An angle-dependent inverse-square term in two dimensions

(a) In polar coordinates in two dimensions, let K = −∇² + 16r² + V(θ)/r² with V = 3 + (1/20) cos θ + (1/10) cos 2θ (ħ²/2m = 1). Decide whether K is bounded below, and if so enclose its lowest energy E₀.
(b) As in (a), with V = 3 + (1/20) cos θ + (1/5) cos 2θ.
(c) As in (a), with V = 3 + (1/20) cos θ + 2 cos 2θ.

Bounds are rounded outwards (lower ones down, upper ones up). Gaps and percentages come from the rounded numbers as printed.

(a) Let Λ be the lowest level of the angular operator H = −d²/dθ² + V. The radial problem has Λ/r², so by Hardy's inequality K is bounded below if Λ > 0, and not if Λ < 0. The ground state of H has no node, so work among states even in θ. With c = cos θ ∈ [−1, 1], V = c²/5 + c/20 + 29/10.

For real W(θ), integrating ‖ψ′ + Wψ‖² by parts gives H = A†A + U, with A = d/dθ + W and U = V + W′ − W². As A†A ≥ 0, Λ ≥ inf U, and a number lies under U if the difference can be written with no negative term. With W = (bc + a) sin θ, U = b²c⁴ + 2abc³ + (a² − b² + 2b + 1/5)c² + (−2ab + a + 1/20)c − a² − b + 29/10, and inf U is largest near a = −0.0450 and b = −0.0994. For W = (−c/10 − 7/150) sin θ,
  W′ = −c²/5 − 7c/150 + 1/10 and W² = −c⁴/100 − 7c³/750 + 44c²/5625 + 7c/750 + 49/22500
  U = c⁴/100 + 7c³/750 − 44c²/5625 − 3c/500 + 67451/22500
  U − 1497/500 = (1/100)(c² + 7c/15 − 3/5)² + (1/500)(c − 1/10)² + 91/450000 ≥ 0
so Λ ≥ 1497/500 = 2.994.

Take ψ = 1 − c/20 − c²/20, so that ψ′ = (c/10 + 1/20) sin θ. Averaging over the normalized measure, ⟨cⁿ⁺²⟩/⟨cⁿ⟩ = (n + 1)/(n + 2) and odd moments vanish, so ⟨c²⟩ = 1/2, ⟨c⁴⟩ = 3/8 and ⟨c⁶⟩ = 5/16. Then
  norm = ⟨c⁴/400 + c³/200 − 39c²/400 − c/10 + 1⟩ = 3/3200 − 39/800 + 1 = 3047/3200
  kinetic = ⟨−c⁴/100 − c³/100 + 3c²/400 + c/100 + 1/400⟩ = −3/800 + 3/800 + 1/400 = 1/400
  potential = ⟨c⁶/2000 + 9c⁵/8000 − 3c⁴/250 − 83c³/8000 − 351c²/4000 − 6c/25 + 29/10⟩ = 1/6400 − 9/2000 − 351/8000 + 29/10 = 91257/32000
and Λ ≤ (1/400 + 91257/32000)/(3047/3200) = 91337/30470 < 2.9977.

So K is bounded below. Its Friedrichs extension has E₀ = 8(1 + √Λ), which increases with Λ: E₀ ≥ 8(1 + √(1497/500)) = 8 + 4√7485/25 > 21.8425 and E₀ ≤ 8(1 + √(91337/30470)) < 21.8509.

So 21.8425 ≤ E₀ ≤ 21.8509, a gap of 0.038% of E₀ itself. Numerically (uncertified) E₀ ≈ 21.85084. On the same scale the lower bound misses it by 0.038%, and the upper by 0.00027%.

(b) With c = cos θ ∈ [−1, 1], V = 2c²/5 + c/20 + 14/5.

With W = (bc + a) sin θ, U = b²c⁴ + 2abc³ + (a² − b² + 2b + 2/5)c² + (−2ab + a + 1/20)c − a² − b + 14/5, and inf U is largest near a = −0.0409 and b = −0.198. For W = (−c/5 − 21/500) sin θ,
  W′ = −2c²/5 − 21c/500 + 1/5 and W² = −c⁴/25 − 21c³/1250 + 9559c²/250000 + 21c/1250 + 441/250000
  U = c⁴/25 + 21c³/1250 − 9559c²/250000 − 11c/1250 + 749559/250000
  U − 239/80 = (1/25)(c² + 21c/100 − 1/2)² + (23/31250 − c/2500) ≥ 0
so Λ ≥ 239/80 = 2.9875.

Take ψ = 1 − c/20 − c²/10, so that ψ′ = (c/5 + 1/20) sin θ. Averaging over the normalized measure, ⟨cⁿ⁺²⟩/⟨cⁿ⟩ = (n + 1)/(n + 2) and odd moments vanish, so ⟨c²⟩ = 1/2, ⟨c⁴⟩ = 3/8 and ⟨c⁶⟩ = 5/16. Then
  norm = ⟨c⁴/100 + c³/100 − 79c²/400 − c/10 + 1⟩ = 3/800 − 79/800 + 1 = 181/200
  kinetic = ⟨−c⁴/25 − c³/50 + 3c²/80 + c/50 + 1/400⟩ = −3/200 + 3/160 + 1/400 = 1/160
  potential = ⟨c⁶/250 + 9c⁵/2000 − 101c⁴/2000 − 7c³/320 − 79c²/500 − 23c/100 + 14/5⟩ = 1/800 − 303/16000 − 79/1000 + 14/5 = 43253/16000
and Λ ≤ (1/160 + 43253/16000)/(181/200) = 43353/14480 < 2.9940.

So K is bounded below. Its Friedrichs extension has E₀ = 8(1 + √Λ), which increases with Λ: E₀ ≥ 8(1 + √(239/80)) = 8 + 2√1195/5 > 21.8275 and E₀ ≤ 8(1 + √(43353/14480)) < 21.8426.

So 21.8275 ≤ E₀ ≤ 21.8426, a gap of 0.069% of E₀ itself. Numerically (uncertified) E₀ ≈ 21.84238. On the same scale the lower bound misses it by 0.068%, and the upper by 0.0010%.

(c) With c = cos θ ∈ [−1, 1], V = 4c² + c/20 + 1.

With W = ac sin θ, U = a²c⁴ + (−a² + 2a + 4)c² + c/20 + 1 − a, and inf U is largest near a = −1.44. For W = −(3c/2) sin θ,
  W′ = 3/2 − 3c² and W² = 9c²/4 − 9c⁴/4
  U = 9c⁴/4 − 5c²/4 + c/20 + 5/2
  U − 57/25 = 9c⁴/4 − 5c²/4 + c/20 + 11/50 = (9/4)(c² − 3/10)² + (1/10)(c + 1/4)² + 9/800 ≥ 0
so Λ ≥ 57/25 = 2.28.

Take ψ = 1 − 2c²/3, so that ψ′ = (4c/3) sin θ. Averaging over the normalized measure, ⟨cⁿ⁺²⟩/⟨cⁿ⟩ = (n + 1)/(n + 2) and odd moments vanish, so ⟨c²⟩ = 1/2, ⟨c⁴⟩ = 3/8 and ⟨c⁶⟩ = 5/16. Then
  norm = ⟨4c⁴/9 − 4c²/3 + 1⟩ = 1/6 − 2/3 + 1 = 1/2
  kinetic = ⟨−16c⁴/9 + 16c²/9⟩ = −2/3 + 8/9 = 2/9
  potential = ⟨16c⁶/9 + c⁵/45 − 44c⁴/9 − c³/15 + 8c²/3 + c/20 + 1⟩ = 5/9 − 11/6 + 4/3 + 1 = 19/18
and Λ ≤ (2/9 + 19/18)/(1/2) = 23/9 < 2.56.

So K is bounded below. Its Friedrichs extension has E₀ = 8(1 + √Λ), which increases with Λ: E₀ ≥ 8(1 + √(57/25)) = 8 + 8√57/5 > 20.07 and E₀ ≤ 8(1 + √(23/9)) = 8 + 8√23/3 < 20.79.

So 20.07 ≤ E₀ ≤ 20.79, a gap of 3.5% of E₀ itself. Numerically (uncertified) E₀ ≈ 20.761. On the same scale the lower bound misses it by 3.3%, and the upper by 0.14%.